A ladder of bounds on the lowest ¹Σ⁺, ³Σ⁺ and ³Π levels of LiHe₂H⁶⁺ (line, R = 2 bohr)

Two electrons move in the continuum around fixed nuclei: Li, He(1), He(2) and H lie on a line in that order, with spacing R, where R = 2. In atomic units Ĥ = h₁ + h₂ + 1/r₁₂, with h = −∇²/2 − 3/r_Li − 2/r_He(1) − 2/r_He(2) − 1/r_H. Energies omit the nuclear repulsion, 2/2 + 4/2 + 6/2 + 2/4 + 6/4 + 3/6 = 8.5. The point group is C∞v, of whose rotations about the z axis only multiples of 45° are used to sort the states. In each of the sectors ¹Σ⁺ (totally symmetric), ³Σ⁺ and ³Π (transforming like x), the levels are E₀ ≤ E₁ ≤ …, with each multiplet counted once. Enclose E₀.

Bounds are rounded outwards (lower ones and ρ down, upper ones up). Percentage gaps come from the printed numbers.

The simplest bound unites the centres. With the hydrogen-like g_A = −∇²/2 − 8/r_A, h = (3/8)g_Li + (1/4)g_He(1) + (1/4)g_He(2) + (1/8)g_H, so dropping the repulsion and filling each g's shells gives at least −64 for singlets (1s²) and −40 for triplets (1s 2s). The states of h below −1.88 are counted by the eigenvalues above 1 of its Birman–Schwinger kernel. Expanding that in 1540 Sturmians, with a bound on the rest, shows that eigenvalue number 16 is at most 0.978, so there are only 15: 7×σ + 3×π + δ. Gaussian orbitals |i⟩ approximate those, and 5×σ + 3×π more, marked °, allow for correlation. Bounds on their residuals prove h ≥ Σ eᵢ|i⟩⟨i| − 1.88(1 − P), where P projects on all 26. These are the main ones used below, with their radius about the centre of charge, their mean inverse distance from each kind of centre (which shows where they sit) and their e:

orbital | √⟨r²⟩ | ⟨1/r_Li⟩ | ⟨1/r_He(1)⟩ | ⟨1/r_He(2)⟩ | ⟨1/r_H⟩ | e
1σ | 2.28 | 2.97 | 0.52 | 0.25 | 0.17 | −6.187
2σ | 0.992 | 0.52 | 1.90 | 0.62 | 0.27 | −4.761
3σ | 1.84 | 0.30 | 0.68 | 1.89 | 0.47 | −4.192
1π | 2.02 | 0.61 | 0.66 | 0.37 | 0.22 | −2.881
4σ | 2.0 | 0.77 | 0.79 | 0.50 | 0.30 | −2.838
2π | 2.3 | 0.52 | 0.51 | 0.51 | 0.28 | −2.487
3π | 2.7 | 0.42 | 0.49 | 0.51 | 0.35 | −2.050
4π° | 2.2 | 0.59 | 0.76 | 0.47 | 0.24 | −1.586

¹Σ⁺ has 12·13/2 (σ⊗σ) + 6·7/2 (π⊗π) + 1·2/2 (δ⊗δ) = 100 configurations. ³Σ⁺ has 12·11/2 (σ⊗σ) + 6·5/2 (π⊗π) = 81 configurations. ³Π has 12·6 (σ⊗π) + 6·1 (π⊗δ) = 78 configurations. Without repulsion a configuration has its bare energy, the sum of its e. A state with an electron outside P is only known to lie above −6.187 − 1.88 = −8.067, a ceiling on every bound from these orbitals. Bazley's projection restores part of the repulsion: by Cauchy–Schwarz, 1/r₁₂ is at least the operator that is (Q r₁₂ Q)⁻¹ on a set Q of configurations and 0 elsewhere, so that replacement lowers every level.

Alone in Q, a configuration is lifted by 1/⟨r₁₂⟩, which is less than its true ⟨1/r₁₂⟩, while the others stay at their bare energies. The lowest few are:

sector | configuration | bare | ⟨r₁₂⟩ | bare + 1/⟨r₁₂⟩ | ⟨1/r₁₂⟩
¹Σ⁺ | (1σ)² | −6.187 − 6.187 = −12.374 | 0.7451 | −11.03 | 1.85
¹Σ⁺ | 1σ 2σ | −6.187 − 4.761 = −10.948 | 2.232 | −10.50 | 0.537
¹Σ⁺ | 1σ 3σ | −6.187 − 4.192 = −10.379 | 3.756 | −10.11 | 0.306
¹Σ⁺ | (2σ)² | −4.761 − 4.761 = −9.522 | 1.222 | −8.70 | 1.16
³Σ⁺ | 1σ 2σ | −6.187 − 4.761 = −10.948 | 2.275 | −10.51 | 0.489
³Σ⁺ | 1σ 3σ | −6.187 − 4.192 = −10.379 | 3.764 | −10.11 | 0.295
³Σ⁺ | 1σ 4σ | −6.187 − 2.838 = −9.025 | 2.222 | −8.57 | 0.620
³Σ⁺ | 2σ 3σ | −4.761 − 4.192 = −8.953 | 2.234 | −8.51 | 0.497
³Π | 1σ 1π | −6.187 − 2.881 = −9.068 | 2.117 | −8.60 | 0.575
³Π | 1σ 2π | −6.187 − 2.487 = −8.674 | 2.871 | −8.33 | 0.477
³Π | 1σ 3π | −6.187 − 2.050 = −8.237 | 3.442 | −7.95 | 0.400
³Π | 1σ 4π° | −6.187 − 1.586 = −7.773 | 2.580 | −7.39 | 0.514

With Q made of all configurations of the lowest orbitals (27 s in all), each sector's first two levels are bounded as follows:

orbitals | size of Q in ¹Σ⁺ | E₀ ≥ | E₁ ≥ | size of Q in ³Σ⁺ | E₀ ≥ | E₁ ≥ | size of Q in ³Π | E₀ ≥ | E₁ ≥
1 | 1 | −11.032 | −10.948 | 0 | −10.948 | −10.379 | 0 | −9.068 | −8.674
2 | 3 | −11.029 | −10.476 | 1 | −10.509 | −10.379 | 0 | −9.068 | −8.674
3 | 6 | −11.028 | −10.470 | 3 | −10.503 | −10.091 | 0 | −9.068 | −8.674
5 | 7 | −11.027 | −10.470 | 3 | −10.503 | −10.091 | 3 | −8.674 | −8.596
7 | 16 | −11.006 | −10.459 | 10 | −10.497 | −10.080 | 5 | −8.674 | −8.596
15 | 35 | −10.985 | −10.455 | 24 | −10.493 | −10.078 | 24 | −8.600 | −8.241
21 | 61 | −10.963 | −10.447 | 46 | −10.490 | −10.076 | 50 | −8.593 | −8.234
26 | 100 | −10.870 | −10.432 | 81 | −10.487 | −10.074 | 78 | −8.589 | −8.222

For a normalized ψ of K symmetrized correlated Gaussians, λ = ⟨Ĥ⟩ is an upper bound and r = (Ĥ − λ)ψ is the residual. If λ < ρ ≤ E₁, then (Ĥ − E₀)(Ĥ − ρ) ≥ 0, which gives Temple's E₀ ≥ λ − ‖r‖²/(ρ − λ). Even with half its kinetic energy, h is certified to stay above −13.9. So with T the electrons' kinetic energy and any s > 0, Ĥ + c ≥ (T + s)/2 for c = 27.8 + s/2. Dividing the product by Ĥ + c discounts the residual's short wavelengths, and gives the weighted bound E₀ ≥ λ − μ(ρ + c)/(ρ − λ) for a certified μ ≥ 2⟨r|(T + s)⁻¹|r⟩. Both norms are rounded up far enough to cover the rounding of λ.

¹Σ⁺ has ρ = −10.432, s = 5 and c = 30.3:

K | λ | ‖r‖² | μ | Temple's bound | weighted bound | seconds
4 | −10.612 | 23.3 | 0.124 | −140.1 | −24.299 | 0.2
8 | −10.689 | 17.3 | 0.0890 | −78.1 | −17.570 | 0.5
16 | −10.729 | 11.2 | 0.0221 | −48.5 | −12.208 | 1.0
32 | −10.739 | 6.86 | 0.00578 | −33.1 | −11.114 | 2.0
64 | −10.7419 | 2.55 | 0.000638 | −18.98 | −10.7829 | 5.7
128 | −10.74223 | 0.997 | 5.48×10⁻⁵ | −13.96 | −10.74574 | 16
256 | −10.742249 | 0.406 | 4.81×10⁻⁶ | −12.06 | −10.742558 | 57

In the last row ρ − λ = 0.310249, so the weighted bound subtracts 4.81×10⁻⁶·19.868/0.310249 ≤ 0.000309.

³Σ⁺ has ρ = −10.074, s = 10 and c = 32.8:

K | λ | ‖r‖² | μ | Temple's bound | weighted bound | seconds
4 | −10.295 | 21.2 | 0.176 | −106.3 | −28.394 | 0.2
8 | −10.396 | 18.6 | 0.106 | −68.2 | −17.878 | 0.4
16 | −10.458 | 10.9 | 0.0278 | −38.9 | −12.104 | 0.8
32 | −10.472 | 5.47 | 0.00504 | −24.3 | −10.760 | 1.7
64 | −10.4752 | 2.46 | 0.000689 | −16.61 | −10.5143 | 5.1
128 | −10.47555 | 0.931 | 6.02×10⁻⁵ | −12.80 | −10.47896 | 17
256 | −10.475583 | 0.402 | 6.62×10⁻⁶ | −11.48 | −10.475958 | 60

In the last row ρ − λ = 0.401583, so the weighted bound subtracts 6.62×10⁻⁶·22.726/0.401583 ≤ 0.000375.

³Π has ρ = −8.222, s = 10 and c = 32.8 (its Gaussians also reach ³Φ, which Bazley's bound puts above −8.067):

K | λ | ‖r‖² | μ | Temple's bound | weighted bound | seconds
4 | −8.467 | 16.6 | 0.0875 | −76.3 | −17.245 | 0.3
8 | −8.541 | 12.6 | 0.0496 | −48.1 | −12.363 | 0.7
16 | −8.569 | 7.02 | 0.0133 | −28.8 | −9.512 | 1.7
32 | −8.577 | 3.73 | 0.00309 | −19.1 | −8.791 | 3.3
64 | −8.5793 | 1.60 | 0.000496 | −13.06 | −8.6135 | 7.9
128 | −8.57958 | 0.744 | 0.000107 | −10.67 | −8.58694 | 27
256 | −8.57962 | 0.391 | 2.82×10⁻⁵ | −9.68 | −8.58156 | 90

In the last row ρ − λ = 0.35762, so the weighted bound subtracts 2.82×10⁻⁵·24.578/0.35762 ≤ 0.00194.

Here are the lower bounds together. In brackets is each one's gap to the best upper bound, relative to the ionization energy (the ion's ground energy, from a separate trial function, less this level's upper bound: −6.183 + 10.742 = 4.559 for ¹Σ⁺, −6.183 + 10.475 = 4.292 for ³Σ⁺, −6.183 + 8.579 = 2.396 for ³Π).

method | ¹Σ⁺ | ³Σ⁺ | ³Π
united centres | −64 (1168%) | −40 (688%) | −40 (1311%)
bare | −12.374 (36%) | −10.948 (11%) | −9.068 (20%)
Bazley, one configuration | −11.032 (6.4%) | −10.509 (0.78%) | −8.674 (3.9%)
Bazley, 26 orbitals | −10.870 (2.8%) | −10.487 (0.27%) | −8.589 (0.39%)
Temple | −12.06 (29%) | −11.48 (23%) | −9.68 (46%)
weighted | −10.742558 (0.0068%) | −10.475958 (0.0087%) | −8.58156 (0.081%)
E₀ ∈ | [−10.742558, −10.742249] | [−10.475958, −10.475583] | [−8.58156, −8.57962]

³Σ⁺ − ¹Σ⁺ is in [0.266291, 0.266975], and the first row whose bound on ³Σ⁺ proves that order is "Bazley, one configuration". ³Π − ¹Σ⁺ is in [2.160689, 2.162938], and the first row whose bound on ³Π proves that order is "bare". Adding 8.5 for the centres puts ¹Σ⁺ above −2.243, at least 4.979 above separated ground-state Li⁺ + He²⁺ + He²⁺ + H⁺ (at most −(3 − 5/16)² ≤ −7.222, by a screened 1s² trial function). Adding 8.5 for the centres puts ³Σ⁺ above −1.976, at least 4.524 above separated ground-state Li²⁺ + He⁺ + He²⁺ + H⁺ (−9/2 − 2 = −6.5). The lowest triplet is ³Σ⁺, as the same methods give ³Π ≥ −8.58156 and at least −8.067 in every other sector. The last trial functions have these means, which are not bounds (Σ runs over the electrons, and equivalent centres are averaged):

state | kinetic energy | r₁₂ | 1/r₁₂ | Σ1/r_Li | Σ1/r_He(1) | Σ1/r_He(2) | Σ1/r_H
¹Σ⁺ | 6.696 | 1.23 | 1.251 | 4.773 | 1.413 | 0.591 | 0.361
³Σ⁺ | 6.397 | 2.60 | 0.435 | 3.432 | 2.173 | 1.096 | 0.470
³Π | 5.445 | 2.86 | 0.408 | 3.383 | 1.175 | 0.748 | 0.439